Two-dimensional H₂⁺ at a bond length of 0.5, odd in z: finding a lower bound with a short, complete proof

An electron moves in the xz plane around two fixed nuclei on the z axis: A, of charge 1, at z = −0.25, and B, of charge 1, at z = 0.25. Its distances are a from A and b from B. E is the lowest level that is odd in z. In atomic units, without the constant Coulomb energy between A and B,
  H = −∇²/2 + V, with V = −1/a − 1/b.
A large variational calculation gives E ≈ −1.24712 (computed), and the continuum for this symmetry starts at 0. The task is to prove a lower bound without a basis set.

Use the elliptic coordinates λ = 2(a + b) and μ = 2(a − b), and let p = λ² − μ², so that λ ≥ 1, −1 ≤ μ ≤ 1 and V = −8λ/p. The lowest state is unique and has no nodes beyond those that its symmetry forces, so it is χ times a function of λ and μ that is even in μ, where χ = z. As ∇²χ = 0, ∇²(χf) = χΔf, where Δf = ∇²f + 2∇χ·∇f/χ. Then
  |∇λ|² = 16(λ² − 1)/p, |∇μ|² = 16(1 − μ²)/p, ∇λ·∇μ = 0, Δλ = 48λ/p − 32/(λp), Δμ = 32/(μp) − 48μ/p.

The local energy of φ = χ exp(−S) is
  W = Hφ/φ = V + ΔS/2 − |∇S|²/2.
For any state ψ of this form, integration by parts gives ⟨ψ|H − W|ψ⟩ = ∫|∇ψ − ψ∇φ/φ|²/2 ≥ 0, so E ≥ inf W (Barta's inequality). Here S must be finite inside the region. It may have cusps, but no kink across a line, which would add a delta function to W. To be checked by hand, the proof must be short, so allow at most 20 terms in the numerator of W minus a constant, as one fraction in λ and μ. Limits are for ε → 0⁺. Proved bounds are rounded outwards.

A beam search adds simple terms to S one at a time, within that limit, with constants sized from the variational calculation. At each step it keeps up to three forms of S, judged by their gap to the computed E and the length of the numerator, and in all it tries about 100. The steps below retrace the winning form, and show in hindsight that all but the last fall short of the final bound. Each new term is compared with others that are picked afterwards, from those that do clearly worse, or from the best few of those that are too long for the search.

Start with S = αλ, for which
  W = −16α/(λp) − 8α²(λ² − 1)/p + 8(3α − 1)λ/p.
A search over simple configurations finds a few that bound inf W from above.
  At λ = 1 + ε, μ = 1 (at B), εW tends to C₁ = 4α − 4, which must not be negative.
  At λ = 1/ε + 1, μ = 0 (far away, in the midplane), W tends to W₁ = −8α².
So inf W ≤ W₁ + 2C₁ = −8α² + 8α − 8 = −6 − 2(2α − 1)². Whatever the coefficients, that is at most −6.

Some candidates for a term βf, with all the coefficients optimized (computed):
  f | terms in the numerator | best β | inf W
  μ²/(2 + μ²) | 21 | −0.23 | −6.4
  ln(2 + λ) | 9 | 2.8 | −1.8
  ln(λ) | 6 | 0.65 | −1.4
The winning form has f = ln(λ), for which Δf = 16(2 − 1/λ²)/p, so that S = αλ + β ln(λ) and
  W = −8β(λ² − 1)/(λ²p) − 16β/(λ²p) − 16α/(λp) + 24β/p + 8(3α − 1)λ/p − 8(β/λ + α)²(λ² − 1)/p.
A search over simple configurations finds a few that bound inf W from above.
  At λ = 1 + ε, μ = 1 (at B), εW tends to C₁ = 4α + 4β − 4, which must not be negative.
  At λ = 3.5, μ = 1 (on the axis, 0.63 from B), W is W₁ = −8α² − 32αβ/7 − 32β²/49 + 2224α/315 + 3008β/2205 − 112/45.
So inf W ≤ W₁ + 8C₁/35 = −8α² − 32αβ/7 − 32β²/49 + 2512α/315 + 5024β/2205 − 1072/315, which is concave. Whatever the coefficients, that is at most −1.41.

Some candidates for a term γf, with all the coefficients optimized (computed):
  f | terms in the numerator | best γ | inf W
  μ⁶ | 10 | −0.0047 | −1.387
  1/λ | 8 | −0.21 | −1.336
  ln(5 + λ + μ) + ln(5 + λ − μ) | 22 | −0.36 | −1.410
  ln(50 + λ² − μ²) | 22 | 1.0 | −1.276
The winning form has f = 1/λ, for which Δf = −16/(λp), so that S = αλ + β ln(λ) + γ/λ and
  W = 16γ(λ² − 1)/(λ³p) + 16γ/(λ³p) − 8β(λ² − 1)/(λ²p) − 16β/(λ²p) − 8(2α + 3γ)/(λp) + 24β/p + 8(3α − 1)λ/p − 8(λ² − 1)(−γ/λ² + β/λ + α)²/p.
A search over simple configurations finds a few that bound inf W from above.
  At λ = 1 + ε, μ = 1 (at B), εW tends to C₁ = 4α + 4β − 4γ − 4, which must not be negative.
  At λ = 2, μ = 1 (on the axis, 0.25 from B), W is W₁ = −8α² − 8αβ + 4αγ − 2β² + 2βγ − γ²/2 + 40α/3 + 14β/3 − 4γ/3 − 16/3.
  At λ = 6, μ = 1 (on the axis, 1.3 from B), W is W₂ = −8α² − 8αβ/3 + 4αγ/9 − 2β²/9 + 2βγ/27 − γ²/162 + 424α/105 + 142β/315 − 4γ/105 − 48/35.
So inf W ≤ W₁/2 + W₂/2 + 8C₁/45 = −8α² − 16αβ/3 + 20αγ/9 − 10β²/9 + 28βγ/27 − 41γ²/162 + 592α/63 + 206β/63 − 88γ/63 − 256/63 = −10183/7938 − (252α + 84β − 35γ − 148)²/7938 − (42β − 28γ − 13)²/7938. Whatever the coefficients, that is at most −1.282.

Some candidates for a term δf, with all the coefficients optimized (computed):
  f | terms in the numerator | best δ | inf W
  ln(50 + λ² − μ²) | 28 | 0.99 | −1.272
  μ²/λ | 14 | −0.021 | −1.286
  μ⁴ | 11 | −0.0079 | −1.286
  λ² | 10 | no gain (meaning under about 1% of what is left to gain)
  μ² | 9 | −0.020 | −1.264
The winning form has f = μ², for which Δf = 32(3 − 4μ²)/p, so that S = αλ + β ln(λ) + γ/λ + δμ².
The optimum has α ≈ 0.378, β ≈ 0.375, γ ≈ −0.223 and δ ≈ −0.0196. To leave room to round the coefficients, aim for E ≥ −1.265. No short proof of that is found, nor of E ≥ −1.27, so settle for E ≥ −1.28.

Round the coefficients to fractions one at a time, optimizing the rest again. Repeat with larger denominators, and keep the shortest proof found. With S = 0.38λ + 0.375 ln(λ) − 0.225/λ − 0.02μ²,
  p(V + 1.28) = 1.28λ² − 8λ − 1.28μ²
  pΔS/2 = −3/λ² − 4.28/λ + 6 + 9.12λ + 1.28μ² − 0.96
  p|∇S|²/2 = 8(0.225/λ² + 0.375/λ + 0.38)²(λ² − 1) + 0.0128μ²(1 − μ²)
The variables separate, as p(W + 1.28) = F + G with
  F = 0.405/λ⁴ + 1.35/λ³ − 0.912/λ² − 3.35/λ + 4.6622 − 1.16λ + 0.1248λ²
  G = −0.96 − 0.0128μ²(1 − μ²)
Numerically, F is lowest near λ = 1.23, at 1.000, and G near μ = 0.71, at −0.963. As p > 0, it is enough to prove F ≥ 0.98 and G ≥ −0.98.
Clearing the denominators of F,
  N = 5000λ⁴(F − 0.98) = 2025 + 6750λ − 4560λ² − 16750λ³ + 18411λ⁴ − 5800λ⁵ + 624λ⁶
Put λ = 1 + v, with v ≥ 0. Then
  N = 700 − 4232v + 7016v² + 11374v³ − 1229v⁴ − 2056v⁵ + 624v⁶
Rounding each coefficient down gives N ≥ 20Q, where
  Q = 35 − 215v + 350v² + 550v³ − 65v⁴ − 105v⁵ + 31v⁶
    Its terms come closest to cancelling near v = 0.24, so try simple squares, including some that are small there, and choose among them by linear programming:
    = 33(1 − 4v)² + 25v⁴(3 − v)² + 14v(3 − 13v + 4v²)²/5 + 2 + 119v/5 + 202v²/5 + 48v³/5 + 6v⁴/5 + v⁵/5 + 6v⁶
Clearing the denominators of G,
  M = 1250(0.98 + G) = 25 − 16μ² + 16μ⁴
Using the symmetry, take 0 ≤ μ ≤ 1. Then
  M = 16(1 − μ²) + 9 + 16μ⁴
In the final forms, every term is a product of squares and of factors that are nonnegative in the allowed ranges, so W ≥ −1.28 everywhere, and E ≥ −1.28.